Stability against breakup of charges (+5, −1, −1, −2, −1) of masses (10, 1.5, 1.5, 1.5, 1)

Five point charges move in continuous three-dimensional space, with H = Σ pᵢ²/2mᵢ + Σᵢ<ⱼ qᵢqⱼ/rᵢⱼ and ħ = 1. Particles 1 to 5 have charges +5, −1, −1, −2, −1 and masses 10, 1.5, 1.5, 1.5, 1. E is the bottom of the spectrum, at zero total momentum, with identical particles symmetric in space. Labels such as 12 name groups of particles. Is there a bound state, and by how much?

All bounds are rounded outwards (lower ones down, upper ones up). Percentages come from the printed numbers and, except the first trial function's, are rounded down.

By the HVZ theorem the continuum starts at the lowest breakup into two fragments. A trial energy proves binding only against lower bounds on those. A fragment with no attraction counts as 0, and a pair with attraction −g/r and ν = 1/mᵢ + 1/mⱼ has −g²/(2ν). Triples are bounded below by a verified local energy (Barta) or by their pairs, and quadruples by a splitting into triples. Upper bounds come from Gaussians or from their own breakups. Rounded outwards:
12, 13: g = 5, ν = 23/30, energy [−16.305, −16.304]
14: g = 10, ν = 23/30, energy [−65.218, −65.217]
15: g = 5, ν = 1.1, energy [−11.364, −11.363]
123: [−28.781, −28.732], at least 76% below its pair 12
124, 134: [−72.305, −72.136], at least 10% below its pair 14
125, 135: [−24.552, −24.510], at least 50% below its pair 12
145: [−69.831, −69.710], at least 6.8% below its pair 14
1234: [−76.771, −76.410]
1235: [−34.333, −34.167]
1245, 1345: [−74.875, −74.572]

The breakups, up to symmetry, are:
fragments | their charges | energy
1234 + 5 | +1, −1 | [−76.771, −76.410]
1245 + 3 | +1, −1 | [−74.875, −74.572]
124 + 35 | +2, −2 | [−72.305, −72.136]
145 + 23 | +2, −2 | [−69.831, −69.710]
235 + 14 | −3, +3 | [−65.218, −65.217]
1235 + 4 | +2, −2 | [−34.333, −34.167]
123 + 45 | +3, −3 | [−28.781, −28.732]
125 + 34 | +3, −3 | [−24.552, −24.510]
245 + 13 | −4, +4 | [−16.305, −16.304]
234 + 15 | −4, +4 | [−11.364, −11.363]
2345 + 1 | −5, +5 | 0
The lowest is 1234 + 5. If the lowest breakup has oppositely charged fragments, their 1/r tail binds them. Here every breakup is of that type. So the system is bound whatever a trial function gives.

A first trial function is exp(−Σ aᵢⱼrᵢⱼ²), with a₁₂ = a₁₃ = 3.9, a₁₄ = 47, a₁₅ = 0.39 and the rest zero. Its kinetic energy is (3/2)Σaν ≈ (3/2)(2 × 3.9 × 23/30 + 47 × 23/30 + 0.39 × 1.1) ≈ 63.7. Each ⟨1/r⟩ is √(8/(πΩ)), where Ω is the pair's resistance in a network of conductances aᵢⱼ: Ω₁₂ = Ω₁₃ = 0.2564, Ω₁₄ = 0.02128, Ω₁₅ = 2.564, Ω₂₃ = 0.5128, Ω₂₄ = Ω₃₄ = 0.2777, Ω₂₅ = Ω₃₅ = 2.821, Ω₄₅ = 2.585. The potential energy is −10 × 3.151 − 10 × 10.94 − 5 × 0.9966 + 2.228 + 4 × 3.028 + 2 × 0.9501 + 2 × 0.9925 ≈ −127.7. The total, about −64.0, is 17% short of −76.771.

Sums of such Gaussians, symmetrized and with every aᵢⱼ locally optimized as a random search adds terms, under a growing cap on their widths, give in ball arithmetic the upper bounds U. Margins are relative, and rounded down.
Gaussians | U | margin below −76.771 | below −76.410 (no proof) | seconds
1 | −65.0 | −15.4% | −15.0% | 0.04
4 | −75.6 | −1.53% | −1.07% | 0.2
12 | −76.7 | −0.0925% | 0.379% | 0.8
35 | −77.172 | 0.522% | 0.997% | 2.2
100 | −77.263 | 0.640% | 1.11% | 6.1
300 | −77.277 | 0.659% | 1.13% | 32

U first passes −76.771 with 35 Gaussians. The system is bound, by at least 0.506. A separate splitting of H into triples gives E ≥ −78.11, so the binding energy is at most 1.70.

In the last trial state (⟨1/r⟩ is rounded so as to raise the energy, and ⟨r⟩ is uncertified):
pairs | qᵢqⱼ | ⟨1/r⟩ | ⟨r⟩ | ⟨r⟩ of the pair alone
12, 13 | −5 | 4.0684 | 0.400 | 0.230
14 | −10 | 12.746 | 0.119 | 0.115
15 | −5 | 1.8259 | 0.926 | 0.330
23 | +1 | 2.3393 | 0.593 | –
24, 34 | +2 | 3.5321 | 0.422 | –
25, 35 | +1 | 1.3955 | 1.04 | –
45 | +2 | 1.7334 | 0.936 | –